Beyond T2 with three-electron density matrices: singlet germylene (GeH₂) with Ge–H at 2.3 Å, (6e, 6o)

The model geometry, chosen for the singlet, is C2v, with these bond lengths in Å: each Ge–H 1.60. Angle: H1–Ge–H2 91°. From there Ge–H1 and Ge–H2 are set to 2.3 Å, the pieces moving rigidly. H is the Coulomb Hamiltonian of 6 electrons in the 6 natural orbitals of a ¹A₁ CASSCF/cc-pVDZ solution, with 14 inner orbitals (7 a₁, 1 a₂, 3 b₁, 3 b₂) kept full. This finite model is defined by its integrals in double precision, and its lower bounds say nothing about the continuum.

Orbitals (C2v labels; main atomic weights):
1 (a₁): Ge 4s
2 (b₂): σ(Ge–H); H 1s 57%, Ge 4p 42%
3 (a₁): σ(Ge–H); Ge 4p 49%, H 1s 46%
4 (b₂): σ*(Ge–H); Ge 4p 57%, H 1s 43%
5 (a₁): σ*(Ge–H); Ge 4p 50%, H 1s 45%
6 (b₁): Ge 4pπ

The determinant Φ with occupations |222000⟩ lies at −2076.3165 hartree. E is H's lowest singlet eigenvalue, in millihartree (mEh) from there, and −E will be called the correlation energy. How much of the gap that the two-electron conditions leave do the four three-electron conditions close, and which of them matter?

Energy bounds are rounded outwards (lower ones down, upper ones up). The gaps and percentages that follow come from the printed numbers.

⟨H⟩ is linear in the one- and two-electron density matrices (the moments), so its minimum under conditions that every state obeys is a lower bound, here certified in interval arithmetic. The minimizing moments are called the optimum. With annihilators a, occupations n = a†a and their total N, ⟨B†B⟩ ≥ 0 for any linear combination B of monomials aa (D), a†a† (Q) or a†a (G). For aaa (T1) or a†aa (T2), the three-electron terms cancel in ⟨B†B + BB†⟩ ≥ 0. The moments are spin-invariant, and obey the sum rules ⟨X(N − 6)⟩ = ⟨XS_z⟩ = 0 for X = 1 or a†a.

Full CI (56 ¹A₁ functions) gives a state Ψ with the leading weights |222000⟩ 0.852, |211110⟩ 0.055, |202200⟩ 0.022, |220020⟩ 0.018, |202020⟩ 0.011, |220200⟩ 0.0094. Ψ proves E ≤ −88.9751 and is numerically exact, so a lower bound's gap to that is its own slack. With two-electron moments alone:
conditions | E ≥ | gap | gap over −E | seconds
DQG | −93.69 | 4.7149 | 5.3% | 0.06
DQG+T1 | −90.086 | 1.1109 | 1.2% | 0.09
DQG+T1+T2 | −89.0501 | 0.0750 | 0.084% | 0.4

T1 and T2 each ask only that a sum of two squares be positive. With three-electron moments as further unknowns, each square can be held positive alone: ⟨B†B⟩ ≥ 0 for B of type aaa (D3) and a†a†a† (Q3), which add up to T1, and a†aa (E3) and a†a†a (F3), which add up to T2. The sum rules, now also with X = a†a†aa, tie the 20 electron triples to the 15 pairs. The unknowns grow from 135 to 895, and the new conditions are matrices of these sizes, by spatial symmetry.
operators | a₁ | a₂ | b₁ | b₂
D3, Q3, spin 1/2 | 23 | 12 | 13 | 22
D3, Q3, spin 3/2 | 4 | 6 | 4 | 6
E3, F3, spin 1/2 | 72 | 36 | 40 | 68
E3, F3, spin 3/2 | 27 | 18 | 17 | 28

Each line below adds some of them to DQG+T1+T2. An eigenvalue is the least value of a condition's mean square over B with coefficients of norm 1, and the last column has those below −10⁻⁵ of the conditions left out, at the optimum found. That optimum is uncertified. Its three-electron moments do not enter ⟨H⟩ and need not be unique, so one violated inequality can sometimes be mended at no cost, even where the whole condition cannot.
added | E ≥ | gap over −E | share of the DQG+T1+T2 gap closed | seconds | eigenvalues
D3 and Q3 | −89.0489 | 0.083% | 1.6% | 1.2 | E3 −0.00093, F3 −0.0013
E3 | −88.9979 | 0.026% | 70% | 1.7 | D3 −0.00002, Q3 −0.00022, F3 −0.00031
F3 | −88.9984 | 0.026% | 69% | 1.6 | D3 −0.00059, Q3 −0.00005, E3 −0.00076
E3 and F3 | −88.9764 | 0.0015% | 98% | 1.9 | –
all four | −88.9763 | 0.0013% | 98% | 2.2 | –

With D3 and Q3, the optimum violates F3, for example on orbitals 2 [σ(Ge–H)] and 6 [Ge 4pπ]. For B = a†₂↑a†₆↑a₆↓, B†B = (1−n₂↑)(1−n₆↑)n₆↓ = n₆↓ − n₂↑n₆↓ − n₆↑n₆↓ + n₂↑n₆↑n₆↓ has the rounded mean 0.0000 in Ψ, but −0.0002 in that optimum. T2 lets this pass, because the optimum's ⟨BB†⟩ is just large enough to make up for it. Imposing this inequality alone gains next to nothing.

With E3, the optimum violates F3, for example on orbitals 1 [Ge 4s], 2, 3 [σ(Ge–H)] and 5 [σ*(Ge–H)]. Take B₁ = a†₃↑a†₅↑a₂↓, B₂ = a†₁↑a†₅↑a₂↓, B₃ = a†₂↑a†₃↑a₅↓ and B₄ = a†₁↑a†₂↑a₅↓.
rounded mean of | Ψ | optimum
B₁†B₁ = n₂↓(1−n₃↑)(1−n₅↑) = n₂↓ − n₂↓n₃↑ − n₂↓n₅↑ + n₂↓n₃↑n₅↑ | 0.017105 | 0.017178
B₂†B₂ = (1−n₁↑)n₂↓(1−n₅↑) | 0.014747 | 0.014712
B₃†B₃ = (1−n₂↑)(1−n₃↑)n₅↓ | 0.004032 | 0.004075
B₄†B₄ = (1−n₁↑)(1−n₂↑)n₅↓ | 0.000610 | 0.000638
B₁†B₂ = −n₂↓(1−n₅↑)a†₁↑a₃↑ | −0.010062 | −0.010096
B₁†B₃ = (1−n₃↑)a†₂↑a†₂↓a₅↓a₅↑ | −0.006820 | −0.006876
B₁†B₄ = a†₂↓a₅↑a₃↑a†₁↑a†₂↑a₅↓ = a†₁↑a†₂↑a†₂↓a₅↓a₅↑a₃↑ | −0.000160 | −0.000045
B₂†B₃ = a†₂↓a₅↑a₁↑a†₂↑a†₃↑a₅↓ = −a†₂↑a†₂↓a†₃↑a₅↓a₅↑a₁↑ | 0.000806 | 0.000811
B₂†B₄ = −(1−n₁↑)a†₂↑a†₂↓a₅↓a₅↑ | 0.001872 | 0.001816
B₃†B₄ = (1−n₂↑)n₅↓a†₁↑a₃↑ | −0.000420 | −0.000423
For B = 4B₁ + 3B₂ + 6B₃ − 4B₄, the last column gives ⟨B†B⟩ = 16×0.017178 + 9×0.014712 + 36×0.004075 + 16×0.000638 − 24×0.010096 − 48×0.006876 + 32×0.000045 + 36×0.000811 − 24×0.001816 + 48×0.000423 = −0.000832, against 0.001835 in Ψ. T2 lets this pass, because the optimum's ⟨BB†⟩ is about 39, which makes up for it. Imposing this 4×4 block alone gains next to nothing.

The optima can be compared with Ψ. In this selection, n with no arrow counts both spins, and S is an orbital's spin.
rounded mean of | Ψ | all four | DQG+T1+T2 | DQG
n₁ | 1.961 | 1.961 | 1.961 | 1.951
n₂ | 1.867 | 1.867 | 1.867 | 1.864
n₃ | 1.863 | 1.863 | 1.863 | 1.850
n₄ | 0.131 | 0.131 | 0.131 | 0.141
n₅ | 0.130 | 0.130 | 0.130 | 0.133
n₆ | 0.048 | 0.048 | 0.048 | 0.061
a†₄↑a†₄↓a₂↓a₂↑ | −0.148 | −0.148 | −0.149 | −0.167
a†₅↑a†₅↓a₃↓a₃↑ | −0.135 | −0.135 | −0.135 | −0.139
a†₅↑a†₅↓a₂↓a₂↑ | −0.105 | −0.105 | −0.105 | −0.085
S₄·S₅ | −0.043 | −0.043 | −0.044 | −0.035
S₂·S₃ | −0.042 | −0.042 | −0.042 | −0.042

So −88.9763 ≤ E ≤ −88.9751. The three-electron conditions divide the gap by about 0.0750/0.0012 = 63, for 5.5 times the run time.